How a Zeeman field on C4 polarizes the rest of pyrimidinium

Pyrimidinium, C₄H₅N₂⁺, is the planar ring NH–CH–N–CH–CH–CH, numbered 1 to 6 in that order. The ring atoms lie on a circle in the yz plane, with z pointing from its centre to N1 and numbers increasing from +z towards +y, and outside bonds are radial. It has N1–C2 = 1.35, C2–N3 = 1.31, N3–C4 = 1.34, C4–C5 = 1.41, C5–C6 = 1.39, C6–N1 = 1.35, N–H = 1.01 and C–H = 1.09 Å. Ĥ is the Coulomb Hamiltonian of 6 π electrons (36 more are frozen) in 6 orbitals: π₁² π₂² π₃² of Hartree–Fock (RHF) in cc-pVDZ, and the 3 virtual π combinations closest to the STO-3G space. Its rounded integrals define a finite-basis problem, not the continuum one. Energies are in Eh, with totals counted from E(RHF) = −263.070 Eh. The Fock levels are π₁ −0.823 (46% on N1), π₂ −0.659 (41% on N3), π₃ −0.588 (43% on C5), π₄ −0.062 (39% on C4), π₅ −0.004 (32% on C2) and π₆ 0.200 (25% on C4). Percentages are uncertified weights of orbitals on atoms and, below, of vectors in excitations i → a of the RHF determinant (only the largest are listed).

ψ is the lowest of 175 ¹A′ states (in Cs), with energy E₀. Let O_b be the π spin S_z on atom b, in Löwdin-orthogonalized projections of the valence STO-3G functions. Adding −εO_a to Ĥ, where a is C4, changes ⟨O_b⟩ by εR_b to first order. Bound R_b, first when b is C5. Bounds are rounded outwards. Widths are taken from the printed bounds; other table entries, intermediate steps and diagnostics use unrounded values.

As an exception, the self-response's ratio to the uncoupled one comes from the printed numbers. Its range is rounded outwards.

R_b = 2⟨f|K⁻¹|g⟩, where K = Ĥ − E₀, and f and g are O_aψ and O_bψ, both triplets. An untimed diagonalization, then verified, supplies ψ and the gap in K ⪰ Δ for each symmetry in which f has a part:
symmetry | states | lowest state | Δ | f consists of | ‖f‖ | ‖g‖ | ⟨f, g⟩
³A′ | 189 | 39% π₃ → π₅ | 0.203 | 38% π₂ → π₄ and 24% π₂ → π₆ | 0.3851 | 0.3958 | −0.0705

For any x and y, with residuals r = f − Kx and s = g − Ky, J = ⟨f, y⟩ + ⟨x, s⟩ is off by ⟨r|K⁻¹|s⟩. As ‖2K⁻¹ − 1/Δ‖ ≤ 1/Δ, R_b lies in 2J + (⟨r, s⟩ ± ‖r‖‖s‖)/Δ (Barnsley–Robinson). With x = y = 0 this is (−0.07048 ± 0.3851×0.3958)/0.203 ≈ [−1.10, 0.41]. Taking x = f/ω, with f's mean excitation energy ω = 0.292, and y likewise, gives −0.4735 + (−0.01809 ± 0.1652×0.1568)/0.203 ≈ [−0.70, −0.43]. Later rows make J stationary in larger spaces: the span of O_cψ over all atoms c, or excitations of the determinant. Widths are relative to the uncertified R_b = −0.564.
x and y | dimension | ms | 2J | centre shift | ± | R_b | relative width | R_a
x = y = 0 | 0 | 0.7 | 0 | −0.347 | 0.751 | [−1.10, 0.41] | 268% | [0.00, 1.47]
x ∝ f, y ∝ g | 1 | 0.8 | −0.473 | −0.089 | 0.128 | [−0.70, −0.43] | 48% | [1.01, 1.29]
span of all O_cψ | 5 | 1 | −0.489 | −0.093 | 0.123 | [−0.71, −0.45] | 46% | [1.04, 1.31]
singles | 9 | 1 | −0.41 | −0.301 | 0.582 | [−1.30, −0.12] | 209% | [0.83, 1.99]
up to doubles | 54 | 1 | −0.422 | −0.32 | 0.52 | [−1.27, −0.22] | 186% | [0.92, 1.95]
up to triples | 135 | 1 | −0.5584 | −0.0243 | 0.0465 | [−0.630, −0.536] | 17% | [1.131, 1.223]
up to quadruples | 180 | 2 | −0.5606 | −0.0163 | 0.0197 | [−0.597, −0.557] | 7.1% | [1.138, 1.177]

The 5 vectors made from the correlated ψ give an interval 4.0 times narrower than the 54 excitations of the determinant.

For all atoms, beside the uncertified sum over uncoupled RHF orbitals:
b | bonds from C4 | ⟨f, g⟩ | uncoupled | x ∝ f, y ∝ g | span of all O_cψ | up to quadruples | first of all the trial spaces to fix the sign
C4 | 0 | 0.1483 | 0.341 | [1.01, 1.29] | [1.04, 1.31] | [1.138, 1.177] | x ∝ f, y ∝ g
N3 | 1 | −0.0737 | −0.123 | [−0.70, −0.45] | [−0.71, −0.47] | [−0.599, −0.562] | x ∝ f, y ∝ g
C5 | 1 | −0.0705 | −0.129 | [−0.70, −0.43] | [−0.71, −0.45] | [−0.597, −0.557] | x ∝ f, y ∝ g
C2 | 2 | 0.0132 | −0.002 | [0.09, 0.37] | [0.12, 0.39] | [0.236, 0.273] | x ∝ f, y ∝ g
C6 | 2 | 0.0052 | −0.029 | [−0.04, 0.24] | [−0.02, 0.24] | [0.090, 0.127] | up to triples
N1 | 3 | −0.0224 | −0.057 | [−0.46, −0.21] | [−0.49, −0.25] | [−0.381, −0.344] | x ∝ f, y ∝ g

The signs provably alternate with the number of bonds. The uncoupled estimate has the wrong sign at C2 and C6. By the best bounds on R_a, the self-response is 3.33 to 3.46 times the uncoupled one.